Order of two Bloch levels at H in a body-centred cubic lattice with space group I4₁32

A particle in the infinite continuum has H = −∇² + V, with

V = −0.4 C₁ + 1.5 C₂
C₁ = sin(x + y) + sin(x − y) + cyclic
C₂ = sin 2x cos y sin z + cyclic

Lengths are in units of a/2π and energies of (2πħ/a)²/2m, for a cube of side a. Reciprocal vectors G = (h, j, l) have integer entries with h + j + l even, and |G|² = h² + j² + l².

At Bloch vector k = (1, 0, 0), sector A is even under (x, y, z) → (−x + π, y, −z), and odd under (−y + π/2, x + 3π/2, z + π/2). Sector B is even under (−x + π, y, −z) and (y + π/2, −x + π/2, z + 3π/2). Bound their lowest levels, E_A and E_B, and Δ = E_B − E_A. “+ cyclic” adds the two images, under x → y → z → x, of all the terms before it in its sum.

Bounds are rounded outwards (lower ones down, upper ones up). Percentages and bounds on Δ come from the printed numbers.

Term by term V ≥ −(0.4×6 + 1.5×3) = −6.9, and subdividing the cell proves V ≥ v = −1.61.

Sector A has symmetrized waves of kinetic energy 1, 3, 5, …, of which 16 are needed.

function | kinetic energy t | mean square
f₁ = sin x − cos y | 1 | 1
f₂ = cos x cos y sin z − sin x sin y cos z | 3 | 1/4
f₃ = cos 2x cos y + sin x cos 2y | 5 | 1/2
f₄ = sin 2x sin z − sin 2y cos z | 5 | 1/2
f₅ = sin x cos 2z + cos y cos 2z | 5 | 1/2
f₆ = sin 3x + cos 3y | 9 | 1
f₇ = cos 2x sin 2y cos z + sin 2x cos 2y sin z | 9 | 1/4
f₈ = cos 2x cos y cos 2z − sin x cos 2y cos 2z | 9 | 1/4
f₉ = sin 2x sin y sin 2z − cos x sin 2y sin 2z | 9 | 1/4
f₁₀ = cos 3x cos y sin z + sin x sin 3y cos z | 11 | 1/4
f₁₁ = sin 3x cos 2y − cos 2x cos 3y | 13 | 1/2
f₁₂ = sin 3x cos 2z − cos 3y cos 2z | 13 | 1/2
f₁₃ = sin 2x sin 3z + sin 2y cos 3z | 13 | 1/2
f₁₄ = cos 3x sin 2y sin 2z + sin 2x sin 3y sin 2z | 17 | 1/4
f₁₅ = sin 3x cos 2y cos 2z + cos 2x cos 3y cos 2z | 17 | 1/4
f₁₆ = cos 2x sin 2y cos 3z − sin 2x cos 2y sin 3z | 17 | 1/4

C₁f₁ = −f₁ − 2 f₂ − f₃ + f₄
C₂f₁ = (1/2) f₂ − (1/2) f₄ − (1/2) f₇ + (1/2) f₉ − (1/2) f₁₀
Vf₁ = 0.4 f₁ + 1.55 f₂ + 0.4 f₃ − 1.15 f₄ − 0.75 f₇ + 0.75 f₉ − 0.75 f₁₀
C₁f₂ = −(1/2) f₁ + (1/2) f₃ + (1/2) f₄ − (1/2) f₅ + (1/2) f₇ − (1/2) f₈ − (1/2) f₉
C₂f₂ = (1/8) f₁ + (1/8) f₃ − (1/8) f₄ − (1/8) f₅ + (1/8) f₆ + (1/8) f₇ + (1/8) f₈ + (1/8) f₉ + (1/8) f₁₁ − (1/8) f₁₂ − (1/8) f₁₃ + (1/8) f₁₄ − (1/8) f₁₅ − (1/8) f₁₆
Vf₂ = 0.3875 f₁ − 0.0125 f₃ − 0.3875 f₄ + 0.0125 f₅ + 0.1875 f₆ − 0.0125 f₇ + 0.3875 f₈ + 0.3875 f₉ + 0.1875 f₁₁ − 0.1875 f₁₂ − 0.1875 f₁₃ + 0.1875 f₁₄ − 0.1875 f₁₅ − 0.1875 f₁₆

So f₁ has energy θ = 1 + 0.4 = 1.4, and squared couplings (after normalization) w₂ = 1.55²/4 = 0.600625, w₃ = 0.4²/2 = 0.08, w₄ = 1.15²/2 = 0.66125, w₇ = 0.75²/4 = 0.140625, w₉ = 0.75²/4 = 0.140625 and w₁₀ = 0.75²/4 = 0.140625. Orthogonal to f₁ and f₂, H ≥ t + v ≥ 5 − 1.61 = 3.39. So E = 0.871 is a lower bound if the Schur complement of H − E on f₁ and f₂ is nonnegative. Each other function lowers that by at most the product of its couplings over t + v − E, which leaves [[a, b], [b, c]], with
a = 0.529 − 0.74125/2.519 − 0.28125/6.519 − 0.140625/8.519 ≥ 0.175
c = 0.53225 − (963/12800)/2.519 − (2823/25600)/6.519 − (27/512)/10.519 − (27/1024)/14.519 ≥ 0.4786
|b| = |0.3875 − 0.2203125/2.519 − 0.075/6.519| ≤ 0.2886
As a > 0 and ac ≥ b², E_A ≥ 0.871. From above, f₁ + u f₂ has energy (1.4 + 0.775 u + 0.75 u²)/(1 + 0.25 u²), and u = −0.81 gives E_A ≤ 1.087.

Sector B starts at t = 1, 3, 5, …, of which 14 are needed.

function | t | mean square
g₁ = sin x + cos y | 1 | 1
g₂ = cos x cos y sin z + sin x sin y cos z | 3 | 1/4
g₃ = cos 2x cos y − sin x cos 2y | 5 | 1/2
g₄ = sin 2x sin z + sin 2y cos z | 5 | 1/2
g₅ = sin 3x − cos 3y | 9 | 1
g₆ = cos 2x sin 2y cos z − sin 2x cos 2y sin z | 9 | 1/4
g₇ = sin 2x sin y sin 2z + cos x sin 2y sin 2z | 9 | 1/4
g₈ = sin 3x sin y cos z − cos x cos 3y sin z | 11 | 1/4
g₉ = cos 3x cos y sin z − sin x sin 3y cos z | 11 | 1/4
g₁₀ = sin 3x cos 2y + cos 2x cos 3y | 13 | 1/2
g₁₁ = sin 4x sin z − sin 4y cos z | 17 | 1/2
g₁₂ = cos 3x sin 2y sin 2z − sin 2x sin 3y sin 2z | 17 | 1/4
g₁₃ = cos 3x cos 3y sin z + sin 3x sin 3y cos z | 19 | 1/4
g₁₄ = sin 4x cos 2y sin z + cos 2x sin 4y cos z | 21 | 1/4

C₁g₁ = g₁ + 2 g₂ − g₃ + g₄
C₂g₁ = (1/2) g₂ + (1/2) g₄ − (1/2) g₆ + (1/2) g₇ − (1/2) g₉
Vg₁ = −0.4 g₁ − 0.05 g₂ + 0.4 g₃ + 0.35 g₄ − 0.75 g₆ + 0.75 g₇ − 0.75 g₉
C₁g₃ = −(1/2) g₁ + g₂ + (1/2) g₃ + (1/2) g₅ + g₆ + g₉ + (1/2) g₁₀
C₂g₃ = −(1/4) g₂ + (1/4) g₇ + (1/4) g₈ + (1/4) g₉ + (1/4) g₁₁ + (1/4) g₁₂ + (1/4) g₁₃ + (1/4) g₁₄
Vg₃ = 0.2 g₁ − 0.775 g₂ − 0.2 g₃ − 0.2 g₅ − 0.4 g₆ + 0.375 g₇ + 0.375 g₈ − 0.025 g₉ − 0.2 g₁₀ + 0.375 g₁₁ + 0.375 g₁₂ + 0.375 g₁₃ + 0.375 g₁₄

Here θ = 1 − 0.4 = 0.6, and w₂ = 0.05²/4 = 0.000625, w₃ = 0.4²/2 = 0.08, w₄ = 0.35²/2 = 0.06125, w₆ = 0.75²/4 = 0.140625, w₇ = 0.75²/4 = 0.140625 and w₉ = 0.75²/4 = 0.140625. Keeping g₁ and g₃, with E = 0.506 below 3 − 1.61:
a = 0.094 − 0.000625/0.884 − 0.06125/2.884 − 0.28125/6.884 − 0.140625/8.884 ≥ 0.0153
c = 2.147 − (961/6400)/0.884 − (737/6400)/6.884 − 0.0353125/8.884 − 0.02/10.884 − (27/256)/14.884 − (9/256)/16.884 − (9/256)/18.884 ≥ 1.9435
|b| = |0.2 − 0.0096875/0.884 − 0.1453125/6.884 − 0.0046875/8.884| ≤ 0.1675
As a > 0 and ac ≥ b², E_B ≥ 0.506. From above, g₁ + u g₃ has energy (0.6 + 0.4 u + 2.4 u²)/(1 + 0.5 u²), and u = −0.095 gives E_B ≤ 0.582.

So far −0.581 ≤ Δ ≤ −0.289, which already puts B lower. Now let P project on a sector's n functions of least kinetic energy, listed above or not. Ritz's upper bound ignores the rest. Schur's lower bound keeps the couplings to them, but lowers V to −1.61 among them. Aronszajn's lowers W = V + 1.61 ≥ 0 to WP(PWP)⁻¹PW, and also bounds the second level, which Temple's inequality needs.

sector | n | Ritz (upper) | Schur | Aronszajn | Temple | (upper − best lower)/splitting | time
A | 1 | 1.40 | 0.45 | 0.66 | −1.70 | 171% | 5 ms
A | 5 | 0.988 | 0.947 | 0.949 | 0.832 | 9.0% | 5 ms
A | 12 | 0.9593 | 0.9538 | 0.9540 | 0.9254 | 1.2% | 5 ms
A | 30 | 0.954613 | 0.954576 | 0.954576 | 0.954150 | 0.0086% | 7 ms
A | 74 | 0.95457887 | 0.95457865 | 0.95457865 | 0.95457450 | 5.1×10⁻⁵% | 15 ms
B | 1 | 0.600 | 0.493 | 0.502 | −0.113 | 23% | 4 ms
B | 5 | 0.568 | 0.512 | 0.515 | 0.373 | 12% | 4 ms
B | 12 | 0.52308 | 0.52258 | 0.52260 | 0.51943 | 0.11% | 4 ms
B | 30 | 0.522694 | 0.522638 | 0.522639 | 0.522055 | 0.013% | 7 ms
B | 74 | 0.52264222 | 0.52264215 | 0.52264215 | 0.52264109 | 1.6×10⁻⁵% | 15 ms

Hence −0.43193672 ≤ Δ ≤ −0.43193643, and B is lower. Among all the levels at this k (uncertified), E_A is shared by bands 4 to 6 and E_B is shared by bands 1 to 3.

First-order perturbation theory gives Δ = −0.8. Second order gives 1.4 − 0.600625/2 − 0.74125/4 − 0.28125/8 − 0.140625/10 ≈ 0.8652 for A, which is provably too low, by about 21% of |Δ|. For B it gives 0.6 − 0.000625/2 − 0.14125/4 − 0.28125/8 − 0.140625/10 ≈ 0.5152, which is provably too low, by about 1.7% of |Δ|.

Against E_A ≈ 0.954579, at n = 12 the Ritz value, 0.959229, is 0.004650 too high and the Schur bound, 0.953828, is 0.000751 too low. The omitted part of the state has mean kinetic energy 15 and mean potential 0.3 (uncertified), where the bound assumes −1.61. Giving every omitted function the least of their kinetic energies, 13, makes the Schur bound 0.952737, which multiplies its error by 2.5. Using the floor −6.9 instead makes the Schur bound 0.949346, which multiplies its error by 7.0.